Orientation of HMgI in 10 kV/cm and 100 GW/cm²

Treat HMgI as a rigid linear rotor with B = 3.443 GHz. A static field of 10 kV/cm acts on its dipole of 1.32 D, and a nonresonant laser of 100 GW/cm², polarized along that field, acts on its polarizability anisotropy of 4 Å³ (B3LYP/def2-TZVPPD). The coupling is 0.5034 GHz per D·kV/cm and 0.3163 GHz per Å³·GW/cm². In units of B, rounded, with constants dropped and nuclear spin ignored,

H = J² − 1.93 cos θ − 36.7 cos²θ,

where θ is the angle between axis and field. The angular momentum J has projection M = 0 on the field. Bound the lowest energy E in this sector, and its ⟨cos θ⟩. All claims are about this model, not about experiment.

Bounds, including derived ones and the tabulated min U and max U, are rounded outwards (lower ones down, upper ones up). Slacks come from the printed numbers.

Put c = cos θ and write the state's θ dependence as f(c). Then H takes f to −(1 − c²)f″ + 2cf′ + (−1.93c − 36.7c²)f. Dropping the derivatives gives E ≥ −38.63, from c = 1. The field-free state f = 1 has ⟨c⟩ = 0 and ⟨c²⟩ = 1/3, so E ≤ −12.23.

For f = exp(∫W dc) the local energy is

U = −1.93c − 36.7c² + 2cW − (1 − c²)(W′ + W²),

and Barta's inequalities put E between its least and greatest values on [−1, 1]. The least is concave in W, so finding a good polynomial W is a convex problem.

W = 1 gives U = −1 + 0.07c − 35.7c², with minima −36.77 at c = −1 and −36.63 at c = 1.

W = 1.1 + 4.5c gives U = −5.71 − 9.63c − 42.24c² + 9.9c³ + 20.25c⁴, with minima −27.970 at c = −1 and −28.108 at c = 0.92.

W = 3.244 + 4.625c − 2.279c² gives U ≈ −15.14854 − 20.891c − 18.90594c² + 41.97175c³ + 1.41063c⁴ − 21.08075c⁵ + 5.19384c⁶, with minima −27.4500 at c = −1, −27.4498 at c = 0.83 and −27.4500 at c = 1.

In the table, Ritz's upper bound uses a polynomial f of one degree more than W. Degree 25 gives E ≤ −27.38958595, which is 15.2 below the field-free state's energy. Slack is the distance from min U up to that bound, relative to 15.2. The moments are those of the dual optimum, an uncertified distribution on the lowest points of U.

degree of W | min U | slack | max U | Ritz | ⟨c⟩ | ⟨c²⟩ | time
0 | −36.8 | 62% | 0 | −20.1 | 0.000 | 1.000 | 20 ms
1 | −28.11 | 4.7% | −5 | −24.2 | 0.834 | 0.841 | 30 ms
2 | −27.450 | 0.40% | −11 | −26.1 | 0.903 | 0.836 | 60 ms
3 | −27.3953 | 0.038% | −17 | −27.02 | 0.909 | 0.837 | 70 ms
5 | −27.3908 | 0.0080% | −19.3 | −27.375 | 0.908 | 0.837 | 100 ms
7 | −27.389678 | 0.00061% | −22.0 | −27.38938 | 0.910 | 0.837 | 300 ms
10 | −27.3895893 | 2.2×10⁻⁵% | −25.6 | −27.38958587 | 0.910 | 0.837 | 500 ms

The state of degree 25 has ⟨c⟩ = 0.910 and ⟨c²⟩ = 0.837. Altogether −27.3895893 ≤ E ≤ −27.38958595, or about −94.30 GHz for HMgI. Barta's lower bound is closer than Ritz's upper one at degree 1, 2, 3, 5 and 7. The constant W = 1.93/2 would make U flat, and the bound exact, if the cos²θ coupling were W² ≈ 0.931 in place of 36.7.

E is concave in the coupling x = 1.93 of cos θ, with slope −⟨cos θ⟩. Lower bounds on either side (each from its own W), with the Ritz bound at x (rounded up), therefore enclose the slope. W of degree 0 gives E ≥ −53 at x = −28.07 and E ≥ −56 at 31.93, so (−53 + 27)/30 ≤ ⟨cos θ⟩ ≤ (−27 + 56)/30, or −0.9 ≤ ⟨cos θ⟩ ≤ 1.0 (one side is trivial). W of degree 1 gives E ≥ −27.5 at x = −1.07 and E ≥ −30.7 at 4.93, so (−27.5 + 27.3)/3 ≤ ⟨cos θ⟩ ≤ (−27.3 + 30.7)/3, or −0.1 ≤ ⟨cos θ⟩ ≤ 1.2 (one side is trivial). W of degree 10 gives E ≥ −27.298569 at x = 1.83 and E ≥ −27.480619 at 2.03, so (−27.298569 + 27.389585)/0.1 ≤ ⟨cos θ⟩ ≤ (−27.389585 + 27.480619)/0.1, or 0.91016 ≤ ⟨cos θ⟩ ≤ 0.91034. The mean dipole of HMgI along the field is between 1.20141 and 1.20165 D.

Gaps and ratios use the printed bounds unless stated. Intermediate decimals and uncertified values are each rounded from full precision. The final lower bound is the table's at degree 10.